Second-order bounds on the C2–N3 π bond order in oxazole

Oxazole, C₃H₃NO, is the planar ring O–CH–N–CH–CH, numbered 1 to 5 in that order. The ring atoms lie on a circle in the yz plane, with z pointing from its centre to O1 and numbers increasing from +z towards +y, and outside bonds are radial. It has O1–C2 = 1.35, C2–N3 = 1.30, N3–C4 = 1.37, C4–C5 = 1.38, C5–O1 = 1.34 and C–H = 1.09 Å. Ĥ is the Coulomb Hamiltonian of 6 π electrons (30 more are frozen) in 5 orbitals: π₁² π₂² π₃² of Hartree–Fock (RHF) in cc-pVDZ, and the 2 virtual π combinations closest to the STO-3G space. Its rounded integrals define a finite-basis problem, not the continuum one. Energies are in Eh, with totals counted from E(RHF) = −244.641 Eh. The Fock levels are π₁ −0.662 (57% on O1), π₂ −0.447 (46% on N3), π₃ −0.337 (40% on C5), π₄ 0.235 (37% on C2) and π₅ 0.328 (39% on C4). Percentages are uncertified weights of orbitals on atoms and, below, of vectors in excitations i → a of the RHF determinant (only the largest are listed).

ψ is the lowest of 50 ¹A′ states (in Cs), and A is the C2–N3 π bond order, ½(u†v + v†u) summed over spin, for their atomic p_x orbitals u and v. Operators are projected on these states. Atomic orbitals are the valence STO-3G functions, projected on the active orbitals and Löwdin-orthogonalized. Enclose ⟨A⟩ in ψ with a width quadratic in the error of the trial states φ: Ritz vectors in the Hartree–Fock determinant's Krylov spaces. A sharp floor under the second level may be used. Bounds are rounded outwards. Widths are taken from the printed bounds; other table entries, intermediate steps and diagnostics use unrounded values.

As exceptions, shares of the width and ratios quoted in the text come from the printed numbers. The bound s on the sine of φ's angle to ψ is rounded up.

The one-electron matrix of A has the rounded eigenvalues −0.5, 0 (×3), 0.5. Filling the unrounded ones from either end with 3 pairs gives A₋ = −1 ≤ A ≤ A₊ = 1. The second ¹A′ level (30% π₃ → π₅), rounded down, is β = 0.271. A verified Cholesky factorization of Ĥ − β plus a rank-one term proves that only ψ lies below it (this step needs the whole matrix, and is not timed below). Let E and a be the means in φ, r = (Ĥ − E)φ, σ = ‖r‖ and f = (A − a)φ. By Temple and Eckart, the sine of φ's angle to ψ is at most s = σ/√(σ² + (β − E)²).

For x ⊥ φ, subtracting [Ĥ, |x⟩⟨φ| − |φ⟩⟨x|] from A leaves ⟨A⟩ unchanged since ψ is an eigenstate (the hypervirial theorem). In φ, the mean becomes a′ = a − 2⟨r, x⟩ and the spread ρ = ‖f − Kx‖, where K is Ĥ − E projected off φ. Splitting ψ along and across φ then puts ⟨A⟩ between a′ ∓ 2sρ + s²(A∓ − a′ ∓ 2σ‖x‖), and solving Kx ≈ f removes the term linear in s.

Krylov 6 has E = −0.0529 and σ = 0.002270, so s = 0.002270/√(0.002270² + 0.3239²) ≈ 0.00701. It has a = 0.770218, ‖f‖ = 0.4112 and ⟨r, f⟩ = −6.68×10⁻⁵. On f, K has mean 0.72840 and root mean square 0.77709, so the best multiple is x = (0.72840/0.77709²) f = 1.21 f, with ρ = 0.4112×√(1 − (0.72840/0.77709)²) ≈ 0.143. With x minimizing ρ among m vectors f, Kf, …:
m | ms | ρ | ‖x‖ | a′ | 2sρ | lower | upper
0 | – | 0.411 | 0 | 0.770218 | 0.00576 | 0.764 | 0.776
1 | 0.1 | 0.143 | 0.496 | 0.770379 | 0.00201 | 0.7682 | 0.7724
2 | 0.4 | 0.0717 | 0.653 | 0.770645 | 0.00101 | 0.7695 | 0.7717
4 | 0.6 | 0.0134 | 0.758 | 0.770772 | 0.000188 | 0.77049 | 0.77098
8 | 0.9 | 0.000511 | 0.765 | 0.770757 | 7.16×10⁻⁶ | 0.77066 | 0.77078
16 | 1 | 4.68×10⁻⁷ | 0.765 | 0.770756 | 6.56×10⁻⁹ | 0.770669 | 0.770768

At m = 8 the bounds are 0.770757 − 7.16×10⁻⁶ − 4.91×10⁻⁵×(1.771 + 0.0035) and 0.770757 + 7.16×10⁻⁶ + 4.91×10⁻⁵×(0.229 + 0.0035). The two terms in ρ are then 12% of the width, against 96% at m = 0. The last x is 40% π₂ → π₄, 26% π₃ → π₅ and 6.3% π₃² → π₄², and its largest contributions to a′ − a are 0.00088 (π₂ → π₄) and −0.00032 (π₃ → π₅).

Diagonalization gives 0.7707528, from which these errors are counted. Each row uses the first m within 15% of its best width (before clipping to A's range), and the last column divides its width by 0.0437, the distance from RHF's 0.8145 to the uncertified true 0.7708 (A₋ or A₊ marks a bound no better than that):
φ | dimension | σ | s | error of a | of the last a′ | width at m = 0 | m used | lower | upper | relative width
RHF | 1 | 0.212 | 0.617 | 0.044 | 0.055 | 1.3 | 2 | −0.1 | A₊ | 25
Krylov 2 | 2 | 0.0786 | 0.240 | 0.0049 | 0.0048 | 0.49 | 8 | 0.66 | 0.80 | 3.2
Krylov 4 | 4 | 0.0149 | 0.0459 | −0.0043 | 0.00018 | 0.081 | 8 | 0.7671 | 0.7716 | 0.10
Krylov 6 | 6 | 0.00227 | 0.00701 | −0.00053 | 3.6×10⁻⁶ | 0.012 | 8 | 0.77066 | 0.77078 | 0.0027
Krylov 8 | 8 | 0.000388 | 0.00120 | −0.00012 | 1.8×10⁻⁷ | 0.0021 | 16 | 0.7707504 | 0.7707534 | 6.9×10⁻⁵

From Krylov 2 to Krylov 8, s falls 200-fold, the plain width 230-fold and the corrected one 47000-fold. The RHF value, 0.81445033, is first excluded by Krylov 2, and Krylov 8 proves that correlation in this space lowers ⟨A⟩ by 0.0436969 to 0.0437000. Of the uncertified shift, −0.0437, changes of occupation (chiefly π₁ −0.014, π₂ −0.043, π₃ −0.072, π₄ +0.073 and π₅ +0.056) supply −0.0443. The other 0.0006 is off-diagonal, A_pq times the density matrix, with its largest terms from π₂–π₄ (2×0.160×0.0199 ≈ 0.0064), π₁–π₂ (2×0.174×(−0.0146) ≈ −0.0051) and π₂–π₃ (2×0.204×(−0.00689) ≈ −0.0028).